An exciton in one subband of a thick well in a magnetic field

The attraction v is the mean of 1/√(r² + z²) over a Gaussian separation z with standard deviation w = 1. In excitonic units the relative motion in the continuum plane has H = −½∇² + V, with V = −v + 0.125r² for equal masses and zero pseudomomentum in a field B = 1. Enclose E, the second level with angular momentum m = 1.

Bounds are rounded outwards (lower ones down, upper ones up), and coefficients so as to lower each tangent and raise the parabola. Gaps and percentages come from the printed numbers.

On radial functions, with measure r dr, H = −½(d²/dr² + (1/r)d/dr) + 0.5/r² + V. Near 0, v ≈ 0.7979 ln(2.119/r), and far out v ≈ 1/r − 0.5/r³. Since V ≥ −1/r, the Coulomb level with one node, n = 5/2, gives E ≥ −1²/(2·2.5²) = −2/25. V is convex in 1/r, so it lies above its tangent at r = 2.1, 1.595 − 3.113/r. Hence E ≥ 1.595 − 3.113²/(2·2.5²) ≥ 0.819. V is concave in r², so it lies below the parabola −0.508 + 0.1468r² that touches at r = 2.7. Its frequency is ω = √0.2936, so E ≤ −0.508 + 4ω ≤ 1.66.

Some values, each from the unrounded v:
r | r·v | V | tangent | parabola
0.07 | 0.191 | −2.72 | −42.9 | −0.507
0.2 | 0.380 | −1.90 | −14.0 | −0.502
0.6 | 0.663 | −1.06 | −3.59 | −0.455
1 | 0.790 | −0.665 | −1.52 | −0.361
2 | 0.913 | 0.0434 | 0.0385 | 0.0792
4 | 0.972 | 1.76 | 0.817 | 1.84
6 | 0.987 | 4.34 | 1.08 | 4.78
10 | 0.995 | 12.4 | 1.28 | 14.2

Temple's E ≥ ⟨H⟩ − variance/(ρ − ⟨H⟩) needs a floor ρ under all but two levels of m = 1. The tangent at r = 2.6, with n = 7/2, gives 2.499 − 5.243²/(2·3.5²) ≥ 1.376, which is below E. Counting nodes in a staircase below V gives ρ = 2.54.

Lehmann's and Ritz's bounds from r (1 + αr)exp(−αr), with a geometric sequence of α chosen afresh in each row. The moments (uncertified) are Ritz's, and the variance is that of the mixture with the highest Temple bound. Gaps are relative to the last ⟨v⟩.
functions | first α | ratio | ⟨r⟩ | ⟨v⟩ | variance | lower | upper | gap/⟨v⟩ | seconds, given the α
2 | 1.4 | 1.2 | 2.62 | 0.500 | 0.46 | 1.14 | 1.71 | 1.2 | 0.02
3 | 1.7 | 1.2 | 2.52 | 0.483 | 0.15 | 1.43 | 1.59 | 0.34 | 0.02
4 | 2 | 1.2 | 2.40 | 0.493 | 0.10 | 1.476 | 1.556 | 0.17 | 0.03
6 | 2 | 1.2 | 2.49 | 0.476 | 0.028 | 1.520 | 1.546 | 0.055 | 0.03
9 | 1 | 1.2 | 2.47 | 0.475 | 0.0034 | 1.5330 | 1.5347 | 0.0036 | 0.05
13 | 0.9 | 1.2 | 2.47 | 0.475 | 3.4e-4 | 1.53417 | 1.53435 | 3.8e-4 | 0.06
18 | 1 | 1.2 | 2.47 | 0.475 | 1.9e-5 | 1.534303 | 1.534322 | 4.0e-5 | 0.09

So 1.534303 ≤ E ≤ 1.534322. Half of the variance comes from r < 2.5 with two functions, and from r < 4.7 with 18. Relative to ⟨v⟩, the earlier lower bounds fall short of the best upper one by 340% (Coulomb) and 151% (tangent).

Some low levels:
m, level | tangent | parabola | lower | upper
0, 1 | −0.715 | −0.172 | −0.39091 | −0.39088
1, 1 | 0.2 | 0.5233 | 0.43963 | 0.43964
0, 2 | 0.2 | 1.1081 | 0.91168 | 0.91176
2, 1 | 0.819 | 1.1081 | 1.06121 | 1.06124
1, 2 | 0.819 | 1.66 | 1.53430 | 1.53433
0, 3 | 0.819 | 2.195 | 2.00823 | 2.00912
So 2p lies at least 0.472 below 2s.